Three-index conditions on a few orbitals: HSNCO, (8e, 8o)

The model geometry is planar Cs, with these bond lengths in Å: C–O 1.17; C–N 1.21; N–S 1.67; S–H 1.35. Angles: O–C–N 180°, S–N–C 142°, H–S–N 95°. Dihedral: H–S–N–C 180°. H is the Coulomb Hamiltonian of 8 electrons in the 8 natural orbitals of a ¹A′ CASSCF/cc-pVDZ solution, with 15 inner orbitals (12 a′, 3 a″) kept full. This finite model is defined by its integrals in double precision, and its lower bounds say nothing about the continuum.

Orbitals (Cs labels; main atomic weights):
1 (a′): σ(C–N); N 2s 43%, C 2p 26%, C 2s 15%
2 (a′): σ(N–S); N 2p 47%, S 3p 33%
3 (a′): mixed; N 2p 73%, C 2p 13%
4 (a″): π(C–N); N 2p 72%, C 2p 20%
5 (a″): π*(C–O, C–N); C 2p 48%, N 2p 24%, non-valence 16%
6 (a′): in-plane π*(C–O, C–N); C 2p 44%, N 2p 17%, non-valence 24%
7 (a′): σ*(N–S); S 3p 49%, N 2p 17%
8 (a′): σ*(C–N); C 2s 41%, N 2p 26%, N 2s 16%

The determinant Φ with occupations |22220000⟩ lies at −565.2731 hartree. E is H's lowest singlet eigenvalue, in millihartree (mEh) from there, and −E will be called the correlation energy. On which orbitals must T1 and T2′ be imposed to mend the DQG lower bound?

Energy bounds are rounded outwards (lower ones down, upper ones up). The gaps and percentages that follow come from the printed numbers.

⟨H⟩ is linear in the one- and two-electron density matrices (the moments), so its minimum under conditions that every state obeys is a lower bound, here certified in interval arithmetic. The minimizing moments are called the optimum. With annihilators a, occupations n = a†a and their total N, ⟨B†B⟩ ≥ 0 for any linear combination B of monomials aa (D), a†a† (Q) or a†a (G). For aaa (T1) or a†aa (T2), the three-electron terms cancel in ⟨B†B + BB†⟩ ≥ 0. T2′ is ⟨B†B + CC†⟩ ≥ 0, where C is of type a†aa and B adds single annihilators to it. The moments are spin-invariant, and obey the sum rules ⟨X(N − 8)⟩ = ⟨XS_z⟩ = 0 for X = 1 or a†a.

Full CI (924 ¹A′ functions) gives a state Ψ with the leading weights |22220000⟩ 0.945, |22111100⟩ 0.010, |22202000⟩ 0.0082, |22020200⟩ 0.0064, |20220020⟩ 0.0049, |12211001⟩ 0.0039 and occupations 1.984, 1.976, 1.965, 1.960, 0.039, 0.034, 0.023, 0.018. Ψ proves E ≤ −128.497 and is numerically exact, so a lower bound's gap to that is its own slack. DQG gives E ≥ −141.70 in 0.5 s, a gap of 13.203 mEh, or 10% of the correlation energy.

Restricted to k orbitals, T1 and T2′ are matrices with one row for each operator, or k(2k² − k + 1) spin-adapted rows. The DQG optimum, with (uncertified) occupations 1.980, 1.973, 1.960, 1.954, 0.045, 0.039, 0.028, 0.021, violates them by over 10⁻⁵ on 2 of the 28 pairs, 25 of the 56 triples and 64 of the 70 quadruples of orbitals. An eigenvalue is the least value of a condition's mean square over B with coefficients of norm 1. Each line below adds the conditions on one of the most violated sets to DQG, or on all sets of a size at once, as separate matrices.
orbitals | rows | lowest eigenvalue | E ≥ | DQG gap closed
{3,7} | 14 | −0.00074 | −141.70 | 0%
{3,6} | 14 | −0.00008 | −141.70 | 0%
{2,3,7} | 48 | −0.0028 | −141.66 | 0.3%
{3,5,7} | 48 | −0.0019 | −141.69 | 0.1%
{2,7,8} | 48 | −0.0018 | −141.48 | 1.7%
{2,3,6,7} | 116 | −0.0052 | −141.31 | 3.0%
{2,3,7,8} | 116 | −0.0043 | −140.88 | 6.2%
{1,2,7,8} | 116 | −0.0043 | −140.11 | 12%
{1,2,3,7} | 116 | −0.0040 | −141.25 | 3.4%
all pairs | 392 | – | −141.70 | 0%
all triples | 2688 | – | −141.28 | 3.2%
all quadruples | 8120 | – | −139.06 | 20%

Now grow the best of those quadruples, 1 [σ(C–N)], 2 [σ(N–S)], 7 [σ*(N–S)] and 8 [σ*(C–N)], by adding each time the orbital that exposes the lowest eigenvalue. The DQG optimum violates T1 on the set. Take B₁ = a₈↑a₂↑a₁↓ and B₂ = a₈↑a₁↓a₁↑ (braces are anticommutators).
rounded mean of | Ψ | DQG
{B₁†, B₁} = n₁↓n₂↑n₈↑ + (1−n₁↓)(1−n₂↑)(1−n₈↑) = 1 − n₁↓ − n₂↑ − n₈↑ + n₁↓n₂↑ + n₁↓n₈↑ + n₂↑n₈↑ | 0.0045 | 0.0029
{B₂†, B₂} = n₁↑n₁↓n₈↑ + (1−n₁↑)(1−n₁↓)(1−n₈↑) | 0.0033 | 0.0020
{B₁†, B₂} = −[n₁↓n₈↑ − (1−n₁↓)(1−n₈↑)]a†₂↑a₁↑ = (1 − n₁↓ − n₈↑)a†₂↑a₁↑ | −0.0029 | −0.0033
In the last column the cross term's size exceeds the Cauchy–Schwarz limit √(0.0029×0.0020) = 0.0024. For B = B₁ + B₂, ⟨B†B + BB†⟩ = 0.0029 + 0.0020 − 2×0.0033 = −0.0017, against 0.0020 in Ψ.
The DQG optimum violates T2′ on the set. Take B₁ = a†₈↓a₈↑a₇↑, B₂ = a†₇↓a₈↑a₇↑ and B₃ = a†₁↓a₇↑a₂↑.
rounded mean of | Ψ | DQG
{B₁†, B₁} = n₇↑n₈↑(1−n₈↓) + (1−n₇↑)(1−n₈↑)n₈↓ = n₈↓ + n₇↑n₈↑ − n₇↑n₈↓ − n₈↑n₈↓ | 0.00572 | 0.00460
{B₂†, B₂} = n₇↑(1−n₇↓)n₈↑ + (1−n₇↑)n₇↓(1−n₈↑) | 0.00411 | 0.00331
{B₃†, B₃} = (1−n₁↓)n₂↑n₇↑ + n₁↓(1−n₂↑)(1−n₇↑) | 0.00365 | 0.00256
{B₁†, B₂} = −[n₇↑n₈↑ − (1−n₇↑)(1−n₈↑)]a†₇↓a₈↓ = (1 − n₇↑ − n₈↑)a†₇↓a₈↓ | −0.00001 | 0.00056
{B₁†, B₃} = −[n₇↑ + (1−n₇↑)]a†₁↓a†₈↑a₈↓a₂↑ = −a†₁↓a†₈↑a₈↓a₂↑ | −0.00239 | −0.00261
{B₂†, B₃} = −[n₇↑ + (1−n₇↑)]a†₁↓a†₈↑a₇↓a₂↑ = −a†₁↓a†₈↑a₇↓a₂↑ | 0.00138 | 0.00211
For B = B₁ − B₂ + 2B₃, the last column gives ⟨B†B + BB†⟩ = 0.00460 + 0.00331 + 4×0.00256 − 2×0.00056 − 4×0.00261 − 4×0.00211 = −0.00185, against 0.00937 in Ψ. With 116 rows on {1,2,7,8} (0.7 s), E ≥ −140.11: 12% of the DQG gap is closed.

Adding orbital 3, 4, 5 or 6 would expose an eigenvalue of −0.0040, −0.0010, −0.0011 or −0.0041, so 6 [in-plane π*(C–O, C–N)] is next. The previous optimum violates T1 on the enlarged set. Take B₁ = a₈↑a₇↑a₁↓, B₂ = a₈↑a₆↑a₁↓, B₃ = a₈↑a₇↓a₂↑ and B₄ = a₈↑a₆↓a₁↑.
rounded mean of | Ψ | optimum
{B₁†, B₁} = n₁↓n₇↑n₈↑ + (1−n₁↓)(1−n₇↑)(1−n₈↑) = 1 − n₁↓ − n₇↑ − n₈↑ + n₁↓n₇↑ + n₁↓n₈↑ + n₇↑n₈↑ | 0.00447 | 0.00396
{B₂†, B₂} = n₁↓n₆↑n₈↑ + (1−n₁↓)(1−n₆↑)(1−n₈↑) | 0.00458 | 0.00321
{B₃†, B₃} = n₂↑n₇↓n₈↑ + (1−n₂↑)(1−n₇↓)(1−n₈↑) | 0.00317 | 0.00242
{B₄†, B₄} = n₁↑n₆↓n₈↑ + (1−n₁↑)(1−n₆↓)(1−n₈↑) | 0.00301 | 0.00215
{B₁†, B₂} = [n₁↓n₈↑ − (1−n₁↓)(1−n₈↑)]a†₇↑a₆↑ = −(1 − n₁↓ − n₈↑)a†₇↑a₆↑ | 0.00042 | 0.00173
{B₁†, B₃} = [n₈↑ + (1−n₈↑)]a†₁↓a†₇↑a₇↓a₂↑ = a†₁↓a†₇↑a₇↓a₂↑ | −0.00122 | −0.00107
{B₁†, B₄} = [n₈↑ + (1−n₈↑)]a†₁↓a†₇↑a₆↓a₁↑ = a†₁↓a†₇↑a₆↓a₁↑ | −0.00027 | −0.00033
{B₂†, B₃} = [n₈↑ + (1−n₈↑)]a†₁↓a†₆↑a₇↓a₂↑ = a†₁↓a†₆↑a₇↓a₂↑ | −0.00002 | 0.00114
{B₂†, B₄} = [n₈↑ + (1−n₈↑)]a†₁↓a†₆↑a₆↓a₁↑ = a†₁↓a†₆↑a₆↓a₁↑ | 0.00061 | 0.00143
{B₃†, B₄} = [n₈↑ + (1−n₈↑)]a†₂↑a†₇↓a₆↓a₁↑ = a†₂↑a†₇↓a₆↓a₁↑ | −0.00030 | −0.00153
For B = B₁ − B₂ + B₃ + B₄, the last column gives ⟨B†B + BB†⟩ = 0.00396 + 0.00321 + 0.00242 + 0.00215 − 2×0.00173 − 2×0.00107 − 2×0.00033 − 2×0.00114 − 2×0.00143 − 2×0.00153 = −0.00272, against 0.00963 in Ψ.
The previous optimum violates T2′ on the enlarged set. Take B₁ = a†₇↓a₇↑a₁↑, B₂ = a†₇↓a₇↑a₂↑ and B₃ = a†₆↓a₇↑a₂↑.
rounded mean of | Ψ | optimum
{B₁†, B₁} = n₁↑n₇↑(1−n₇↓) + (1−n₁↑)(1−n₇↑)n₇↓ = n₇↓ + n₁↑n₇↑ − n₁↑n₇↓ − n₇↑n₇↓ | 0.00383 | 0.00319
{B₂†, B₂} = n₂↑n₇↑(1−n₇↓) + (1−n₂↑)(1−n₇↑)n₇↓ | 0.00259 | 0.00213
{B₃†, B₃} = n₂↑(1−n₆↓)n₇↑ + (1−n₂↑)n₆↓(1−n₇↑) | 0.00331 | 0.00179
{B₁†, B₂} = [n₇↑(1−n₇↓) − (1−n₇↑)n₇↓]a†₁↑a₂↑ = (n₇↑ − n₇↓)a†₁↑a₂↑ | −0.00122 | −0.00107
{B₁†, B₃} = −[n₇↑ + (1−n₇↑)]a†₁↑a†₆↓a₇↓a₂↑ = −a†₁↑a†₆↓a₇↓a₂↑ | 0.00030 | 0.00153
{B₂†, B₃} = −[n₂↑n₇↑ − (1−n₂↑)(1−n₇↑)]a†₆↓a₇↓ = (1 − n₂↑ − n₇↑)a†₆↓a₇↓ | 0.00068 | 0.00173
For B = B₁ + B₂ − B₃, the last column gives ⟨B†B + BB†⟩ = 0.00319 + 0.00213 + 0.00179 − 2×0.00107 − 2×0.00153 − 2×0.00173 = −0.00155, against 0.00533 in Ψ. With 230 rows on {1,2,6,7,8} (1.1 s), E ≥ −138.72: 23% of the DQG gap is closed.

Adding orbital 3, 4 or 5 would expose an eigenvalue of −0.0049, −0.0020 or −0.0019, so 3 [mixed] is next. The previous optimum violates T1 on the enlarged set. Take B₁ = a₆↑a₂↓a₂↑ and B₂ = a₆↑a₃↓a₃↑.
rounded mean of | Ψ | optimum
{B₁†, B₁} = n₂↑n₂↓n₆↑ + (1−n₂↑)(1−n₂↓)(1−n₆↑) = 1 − n₂↑ − n₂↓ − n₆↑ + n₂↑n₂↓ + n₂↑n₆↑ + n₂↓n₆↑ | 0.0199 | 0.0205
{B₂†, B₂} = n₃↑n₃↓n₆↑ + (1−n₃↑)(1−n₃↓)(1−n₆↑) | 0.0011 | 0.0002
{B₁†, B₂} = [n₆↑ + (1−n₆↑)]a†₂↑a†₂↓a₃↓a₃↑ = a†₂↑a†₂↓a₃↓a₃↑ | 0.0022 | 0.0039
In the last column the cross term's size exceeds the Cauchy–Schwarz limit √(0.0205×0.0002) = 0.0020. For B = B₁ − 4B₂, ⟨B†B + BB†⟩ = 0.0205 + 16×0.0002 − 8×0.0039 = −0.0075, against 0.0199 in Ψ.
The previous optimum violates T2′ on the enlarged set. Take B₁ = a†₃↓a₆↑a₂↑ and B₂ = a†₂↓a₆↑a₃↑.
rounded mean of | Ψ | optimum
{B₁†, B₁} = n₂↑(1−n₃↓)n₆↑ + (1−n₂↑)n₃↓(1−n₆↑) = n₃↓ − n₂↑n₃↓ + n₂↑n₆↑ − n₃↓n₆↑ | 0.0165 | 0.0154
{B₂†, B₂} = (1−n₂↓)n₃↑n₆↑ + n₂↓(1−n₃↑)(1−n₆↑) | 0.0018 | 0.0004
{B₁†, B₂} = −[n₆↑ + (1−n₆↑)]a†₂↑a†₂↓a₃↓a₃↑ = −a†₂↑a†₂↓a₃↓a₃↑ | −0.0022 | −0.0039
In the last column the cross term's size exceeds the Cauchy–Schwarz limit √(0.0154×0.0004) = 0.0025. For B = B₁ + 3B₂, ⟨B†B + BB†⟩ = 0.0154 + 9×0.0004 − 6×0.0039 = −0.0044, against 0.0195 in Ψ. With 402 rows on {1,2,3,6,7,8} (2.6 s), E ≥ −135.35: 48% of the DQG gap is closed.

Adding orbital 4 or 5 would expose an eigenvalue of −0.0025 or −0.0033, so 5 [π*(C–O, C–N)] is next. With 644 rows on {1,2,3,5,6,7,8} (4.4 s), E ≥ −134.15: 57% of the DQG gap is closed.

Orbital 4 [π(C–N)] comes last. With 968 rows on {1,2,3,4,5,6,7,8} (10 s), E ≥ −129.043: 96% of the DQG gap is closed, and 0.546 mEh (0.42% of the correlation energy) is left.

So 6 of the 8 orbitals, with 42% of the rows, bring 50% of what all 8 gain.